Weighted clusters for the spin-1 bilinear-biquadratic model on the honeycomb lattice with centred hexagons, J = (−1, −0.2), b = 1.5

Spins 1 sit on the infinite honeycomb lattice with centred hexagons. Its 2D cell has three sites (A1, A2, B), and A2(0,1) is A2 shifted by (0,1) cells. Each cell's nine bonds form two symmetry classes:
class 1, J₁ = −1: A1–A2, A1–A2(0,1), A1–A2(−1,1) (making a connected net)
class 2, J₂ = −0.2: A1–B, A1–B(−1,0), A1–B(−1,1), A2–B, A2–B(−1,0), A2–B(0,−1) (spokes, making a connected net)
H = Σ J [Sᵢ·Sⱼ + b (Sᵢ·Sⱼ)²] counts each bond once, with b = 1.5 and ħ = 1. Bound the ground-state energy per site, e.

Bounds are rounded outwards (lower ones down, upper ones up), and a tiny safety margin can shift even round values. Gaps and percentages come from the printed numbers.

Let c₁, c₂ be the means of ⟨S·S⟩ over each class and q₁, q₂ those of ⟨(S·S)²⟩ over each class. Then e = −c₁ − 0.4 c₂ − 1.5 q₁ − 0.6 q₂. One bond has S·S = −2, −1, 1 at total spin 0, 1, 2, with levels −4, −0.5, −2.5 in class 1; −0.8, −0.1, −0.5 in class 2. Term by term, e ≥ −4 − 2 × 0.8 = −5.6000.

Any state bounds e from above. These repeat a unit along the given cell vectors, perhaps with commuting or disjoint gates on top, so that interval arithmetic can evaluate them on the infinite lattice.
optimized unit | repeated by | e ≤
three unentangled spins | (1,0) (0,1) | −4.2 + 10⁻⁶
one 9-site cluster | (1,1) (1,−2) | −4.2553
one 9-site cluster joined by three 3-site gates | (1,1) (1,−2) | −4.2812

For Anderson's cluster bound, spread one cell's total couplings, −3 for c₁, −1.2 for c₂, −4.5 for q₁ and −1.8 for q₂, over the matching terms in a cluster, to make an operator W. Averaged over its symmetry copies, ⟨W⟩ = 3e in the ground state, so e ≥ λ/3 for its lowest eigenvalue λ. The weights can be tuned, and other terms added with weights that cancel over equivalent places, since neither changes that average. These are six of 43 clusters tried with tuned weights, each the best trade-off of bound and simplicity in its size range, except IV, picked as a weaker contrast:
I, A1 with three of its six neighbours: A1, B(−1,1), A2(0,1), A2(−1,1)
II, A1 with four of its six neighbours: A1, A2, B(−1,1), A2(0,1), A2(−1,1)
III, A1 with its six neighbours: A1, A2, A2(0,1), A2(−1,1), B, B(−1,0), B(−1,1)
IV, B with its six neighbours: B, A1, A2, A1(1,0), A2(1,0), A2(0,1), A1(1,−1)
V, a class-1 bond with six of its eight neighbours: A1, A2, B, B(−1,0), A1(0,−1), A2(0,1), A1(1,−1), A2(−1,1)
VI, a class-1 bond with its eight neighbours: A1, A2, B, B(−1,0), B(0,−1), B(−1,1), A1(0,−1), A2(0,1), A1(1,−1), A2(−1,1)

The table has certified lower bounds on e, with the number of free weights in brackets. The gap is from a row's best bound to the best trial state's energy, relative to 1.4812, that state's depth below the infinite-temperature energy −2.8.
cluster | sites | bonds by class | equal weights | tuned weights | added pair terms | added four-site terms | gap | seconds
I | 4 | 2+3 | −4.7160 | −4.6667 (2) | none free | none free | 26% | 0.1
II | 5 | 3+3 | −4.5212 | −4.5027 (4) | −4.5021 (6) | −4.5021 (7) | 15% | 0.2
III | 7 | 3+9 | −4.4634 | −4.4313 (2) | none free | none free | 10% | 0.2
IV | 7 | 6+6 | −4.4741 | none free | none free | none free | 13% | <0.1
V | 8 | 5+8 | −4.4675 | −4.4213 (4) | −4.4213 (6) | −4.4212 (12) | 9.5% | 1
VI | 10 | 5+14 | −4.4339 | −4.3812 (8) | −4.3800 (14) | not run | 6.7% | 19
On VI, tuned weights close 35% of the gap from −4.4339 and added pair terms 0.79%.

Number the sites of VI from 1 to 10. Each row's terms share its weight evenly.
for | terms | equal weight | mean in a ground state of that W | tuned weight
c₁ | 1–2 | −0.6 | −0.230 | −2.85
c₁ | 1–8, 1–10, 2–7, 2–9 | −2.4 | −0.575 | −0.15
c₂ | 1–3, 1–4, 2–3, 2–4 | −12/35 | −0.125 | −0.1
c₂ | 1–6, 2–5 | −6/35 | −0.143 | −1.81
c₂ | 3–8, 3–9, 4–7, 4–10 | −12/35 | −0.300 | 0.25
c₂ | 5–7, 5–9, 6–8, 6–10 | −12/35 | −0.388 | 0.46
q₁ | 1–2 | −0.9 | 2.129 | −3.25
q₁ | 1–8, 1–10, 2–7, 2–9 | −3.6 | 2.557 | −1.25
q₂ | 1–3, 1–4, 2–3, 2–4 | −18/35 | 2.083 | −0.55
q₂ | 1–6, 2–5 | −9/35 | 2.124 | −2.12
q₂ | 3–8, 3–9, 4–7, 4–10 | −18/35 | 2.265 | 0.25
q₂ | 5–7, 5–9, 6–8, 6–10 | −18/35 | 2.368 | 0.62
Equal weights let q₁ be 2.129 on 1–2 but 2.557 on the equivalent 1–8. Tuning gives these two terms the weights −3.3 and −0.31, and both means become 2.327 in a mixture of the tuned W's lowest states. For total Sᶻ = 0, 1, 2, 3, 4, W's lowest levels are −13.1443, −13.1443, −13.1443, −13.0727, −13.0239, and no other sector goes below the least of them. With these rounded weights, interval Cholesky factorization proves W ≥ −13.1444, so e ≥ −4.3815. The table's −4.3812 comes from a separate certificate, with the weights tuned to seven decimals.

The best lower bound is the table's entry for VI with added pair terms, whose certificate isn't printed. So −4.3800 ≤ e ≤ −4.2812, which is 0.0812 to 0.1800 below the unentangled state's −4.2. Diagonalizing 12 sites with periods (2,−2) (1,1) gives an uncertified −4.3641.
uncertified mean | optimum of cluster VI | best trial state | difference × coefficient in e
c₁ | −0.3386 | −0.2745 | −0.0641
c₂ | −0.1934 | −0.0771 | −0.0465
q₁ | 2.3247 | 2.2363 | 0.1326
q₂ | 2.1815 | 2.0534 | 0.0769
The last column adds up to 0.0989, which differs from cluster VI's gap of 0.0988 owing to rounding.

Retuning cluster V, without added terms, at other values of b gives these bounds, beside its uncertified means:
b | e ≥ | c₁ | c₂ | q₁ | q₂
0 | −1.4001 | 1.00 | 1.00 | 1.00 | 1.00
0.5 | −2.1001 | 1.00 | 1.00 | 1.00 | 1.00
1 | −2.8001 | 0.21 | 0.21 | 1.79 | 1.79
2 | −6.0689 | −0.45 | −0.27 | 2.41 | 2.26
2.5 | −7.7299 | −0.49 | −0.26 | 2.43 | 2.24
3.5 | −11.0719 | −0.55 | −0.26 | 2.46 | 2.22
Used as a trial state at another b, the original ground state has energy e + (−q₁ − 0.4 q₂)(b − 1.5), which can't be below that row's bound. Since e ≤ −4.2812, b = 3.5 gives q₁ + 0.4 q₂ ≤ (−11.0719 + 4.2812)/(−2) ≤ 3.396 and b = 1 gives q₁ + 0.4 q₂ ≥ (−2.8001 + 4.2812)/0.5 ≥ 2.962.